A wire network of eight cells at flux 1/2 per square

1 2 · ·
3 3 · ·
3 4 5 ·
6 7 7 8

Equal digits mark the unit squares of one cell, and thin wires follow the cells' outlines. With f = 1/2 flux quanta per square, bound the lowest eigenvalue λ of (−i d/ds − a)², where a is the vector potential along a wire and junctions are Kirchhoff. In a superconductor, λ sets the Little–Parks shift of Tc.

Bounds are rounded outwards (lower ones down, upper ones up). Percentages come from the printed bounds.

From the picture's lower left corner, the junctions are at A(1, 4), B(0, 3), C(1, 3), D(2, 3), E(2, 2), F(0, 1), G(1, 1), H(2, 1), I(3, 1), J(1, 0), K(3, 0). A ring of length P whose flux is δ from an integer costs at least (2πδ/P)². Share out each wire's kinetic energy among rings:

cells enclosed | wires | P | flux | level | share | share×level ≥
1 | AB AC BC | 4 | 1/2 | π²/16 | 1/4 | 0.154
2 | AC AD CD | 4 | 1/2 | π²/16 | 1/4 | 0.154
3 | BC BF CD DE EG FG | 8 | 3/2 | π²/64 | 3/4 | 0.115
4 | EG EH GH | 4 | 1/2 | π²/16 | 1/4 | 0.154
5 | EH EI HI | 4 | 1/2 | π²/16 | 1/4 | 0.154
6 | FG FJ GJ | 4 | 1/2 | π²/16 | 1/4 | 0.154
8 | IK IK′ | 4 | 1/2 | π²/16 | 1/4 | 0.154
5, 7 | EH EI GH GJ IK JK | 8 | 3/2 | π²/64 | 1/4 | 0.038
7, 8 | GH GJ HI IK′ JK | 8 | 3/2 | π²/64 | 1/2 | 0.077
1, 2, 3, 4, 6, 7 | AB AD BF DE EH FJ HI IK JK | 14 | 9/2 | π²/196 | 1/4 | 0.012

No wire's shares may exceed 1 in all, and each wire collects share×level from every ring through it. The phase θ is for later.

wire | cells beside it | ℓ | θ = 2πf∫x dy | share used | cost per probability
AB | 1 | 2 | 0 | 1/2 | 0.154 + 0.012 = 0.166
AC | 1, 2 | 1 | −π | 1/2 | 0.154 + 0.154 = 0.308
AD | 2 | 2 | −2π | 1/2 | 0.154 + 0.012 = 0.166
BC | 1, 3 | 1 | 0 | 1 | 0.154 + 0.115 = 0.269
BF | 3 | 2 | 0 | 1 | 0.115 + 0.012 = 0.127
CD | 2, 3 | 1 | 0 | 1 | 0.154 + 0.115 = 0.269
DE | 3 | 1 | −2π | 1 | 0.115 + 0.012 = 0.127
EG | 3, 4 | 2 | −π | 1 | 0.115 + 0.154 = 0.269
EH | 4, 5 | 1 | −2π | 1 | 0.154 + 0.154 + 0.038 + 0.012 = 0.358
EI | 5 | 2 | −3π | 1/2 | 0.154 + 0.038 = 0.192
FG | 3, 6 | 1 | 0 | 1 | 0.115 + 0.154 = 0.269
FJ | 6 | 2 | 0 | 1/2 | 0.154 + 0.012 = 0.166
GH | 4, 7 | 1 | 0 | 1 | 0.154 + 0.038 + 0.077 = 0.269
GJ | 6, 7 | 1 | −π | 1 | 0.154 + 0.038 + 0.077 = 0.269
HI | 5, 7 | 1 | 0 | 1 | 0.154 + 0.077 + 0.012 = 0.243
IK | 7, 8 | 1 | −3π | 3/4 | 0.154 + 0.038 + 0.012 = 0.204
IK′ | 8 | 3 | −4π | 3/4 | 0.154 + 0.077 = 0.231
JK | 7 | 2 | 0 | 1 | 0.038 + 0.077 + 0.012 = 0.127

The cheapest wire bounds the whole, so λ ≥ 0.127, set by BF, DE and JK. From above, London's trial state has constant modulus. If its phase winds (0, 1, 2, 0, 1, 0, 1, 1) times around the cells, its loop currents 2πj obey Kirchhoff's equations, with lengths as resistances and winding − flux as the source:

4j₁ − j₂ − j₃ = −1/2
−j₁ + 4j₂ − j₃ = 1 − 1/2
−j₁ − j₂ + 8j₃ − 2j₄ − j₆ = 2 − 3/2
−2j₃ + 4j₄ − j₅ − j₇ = −1/2
−j₄ + 4j₅ − j₇ = 1 − 1/2
−j₃ + 4j₆ − j₇ = −1/2
−j₄ − j₅ − j₆ + 6j₇ − j₈ = 1 − 1
−j₇ + 4j₈ = 1 − 1/2

Thus j ≈ (−0.09002, 0.10998, 0.02995, −0.08213, 0.10589, −0.11609, 0.00568, 0.12642), and Σj×(right side) ≈ 0.3302. Times 4π², over the total length 27, this gives λ ≤ 0.4829. The windings (0, 1, 2, 0, 1, 0, 1, 0) give the next-lowest value, 0.4982.

Solving on each wire gives an exact count. The levels below k² number Σ⌊kℓ/π⌋ plus the negative pivots of the Hermitian matrix with diagonal Σ cot kℓ and off-diagonals −Σexp(iθ)/sin kℓ.

Here every kℓ is below π, so only the pivots count.

k | pivots, A to K | count
0.6076 | 2.18, 1.66, 2.42, 1.99, 2.08, 1.03, 2.02, 1.52, 1.89, 0.978, 0.0012 | 0
0.6077 | 2.18, 1.66, 2.42, 1.99, 2.08, 1.03, 2.02, 1.51, 1.89, 0.975, −0.0027 | 1

The count gives 0.36917 ≤ λ ≤ 0.36930. The rings reach 34% of that upper bound, and London's exceeds it by 31%.

The three methods at this and other fields:

flux f | rings' bound, best shares | λ | London's bound | windings
1/12 | 0.0427 | 0.0811 to 0.0812 | 0.0864 | (0, 0, 0, 0, 0, 0, 0, 0)
1/6 | 0.0685 | 0.135 to 0.136 | 0.164 | (0, 0, 1, 0, 0, 0, 0, 0)
1/4 | 0.0814 | 0.171 to 0.172 | 0.184 | (0, 0, 1, 0, 0, 0, 1, 0)
1/3 | 0.0595 | 0.265 to 0.266 | 0.353 | (0, 0, 2, 0, 0, 0, 1, 0)
5/12 | 0.0685 | 0.329 to 0.330 | 0.434 | (0, 1, 1, 1, 0, 0, 1, 0)
1/2 | 0.133 | 0.36917 to 0.36930 | 0.483 | (0, 1, 2, 0, 1, 0, 1, 1)